The scattering length of the potential e^(−r)/√r in the s wave, bounded by its Born series

In the continuum in three dimensions, H = −∇² + g v(r) (ħ = 1, mass ½), with v(r) = e^(−r)/√r. At zero energy and ℓ = 0 the radial function R approaches 1 − a/r. How tightly do N Born terms confine a at g = −1.38 and g = 10, and what changes with ℓ = 1?

Bounds are rounded outwards (lower ones down, upper ones up), as is the limit on the eigenvalues x, but coefficients in formulas go to the nearest. Percentages, except shares of μ, come from the printed numbers.

In the Born series a = m₀g − m₁g² + m₂g³ − …, each order inserts v and the zero-energy Green function 1/max(r, s) once more. Piecewise Taylor polynomials enclose these nested integrals in 0.3 s:

m₀ = ∫ r² v dr = 3√π/4 ≈ 1.329340
m₁ ≈ 0.6780972, m₂ ≈ 0.3848508, m₃ ≈ 0.2221557, m₄ ≈ 0.1286629, m₅ ≈ 0.07456703, m₆ ≈ 0.04322187

These are moments of a positive measure μ on the eigenvalues x of the Birman–Schwinger kernel K = √v (−∇²)⁻¹ √v, and a = ∫ g dμ/(1 + gx). Here Tr K = √π/2 ≈ 0.88623 and Tr K² ≈ 0.35619, which exceeds each x², so 0 < x < 1/1.67. For g > −1.67, Jensen's inequality for dμ shows that 1.32934g/(1 + 0.510101g) is below a for repulsion and above it for attraction. For x dμ it gives a ≤ 1.32934g − 0.678097g²/(1 + 0.567545g). For (1 − 1.67x)dμ, whose mean is (m₁ − 1.67m₂)/(m₀ − 1.67m₁) ≈ 0.179752, it gives a ≥ 0.281386g/(1 + 0.179752g) + 1.04795g/(1 + 100g/167). With m₀m₂ − m₁² ≈ 0.051782, m₀m₃ − m₁m₂ ≈ 0.034354 and m₁m₃ − m₂² ≈ 0.0025330, the two-point Gauss rule sharpens the first formula to (1.32934g + 0.203841g²)/(1 + 0.663441g + 0.0489164g²). Decimals are shown rounded, while these formulas, the Born sums and the bounds use unrounded ones. The tables use such rules for N moments, fixing nodes at the ends of the range as needed (Radau, Lobatto), and gaps are relative to a as found by direct integration.

At g = −1.38 the sector has no bound state, since 1.38 < 1.67:
N | Born sum | lower | upper | gap
1 | −1.834 | −10.57 | −1.83 | 107%
2 | −3.126 | −9.28 | −6.19 | 38%
3 | −4.137 | −8.85 | −7.79 | 13%
4 | −4.943 | −8.58 | −8.143 | 5.4%
5 | −5.587 | −8.225 | −8.1600 | 0.80%
6 | −6.102 | −8.1653 | −8.161006 | 0.053%
7 | −6.514 | −8.16114 | −8.16102945 | 0.0014%
Direct integration (uncertified) gives −8.16103013, so the four-term sum misses by 39% and the Gauss rule by 0.22%.

At g = 10 the series diverges, its radius being below m₀/m₁ ≈ 1.960:
N | Born sum | lower | upper | gap
1 | 13.29 | 1.90 | 13.3 | 417%
2 | −54.52 | 2.17 | 3.59 | 52%
3 | 330.3 | 2.50 | 3.14 | 23%
4 | −1891 | 2.688 | 2.98 | 11%
5 | 10980 | 2.698 | 2.746 | 1.8%
6 | −63590 | 2.7309 | 2.743 | 0.44%
7 | 368600 | 2.7311 | 2.73243 | 0.049%
Direct integration (uncertified) gives 2.73221, so the upper bound has 85% of the slack at N = 4.

With ℓ = 1, R approaches r − a/r²:
m₀ = ∫ r⁴ v dr/3 = 35√π/16 ≈ 3.877243
m₁ ≈ 0.2009279, m₂ ≈ 0.01798810, m₃ ≈ 0.001870937
Now Tr K = √π/6 ≈ 0.29541 and Tr K² ≈ 0.017289, so 0 < x < 1/7.6. For g > −7.6, 2.96617g/(1 + 0.0273247g) + 0.911074g/(1 + 5g/38) ≤ a ≤ 3.87724g − 0.200928g²/(1 + 0.0895252g). At g = −1.38 that is −5.7900 ≤ a ≤ −5.7871, around the integrated −5.788517, a gap of 0.050% instead of 13%. The Gauss rule (3.87724g + 0.279535g²)/(1 + 0.123919g + 0.00178236g²) gives a ≤ −5.788475. Numerically, the largest x is 1/8.777 instead of 1/1.725, and its share of μ 31% instead of 86%.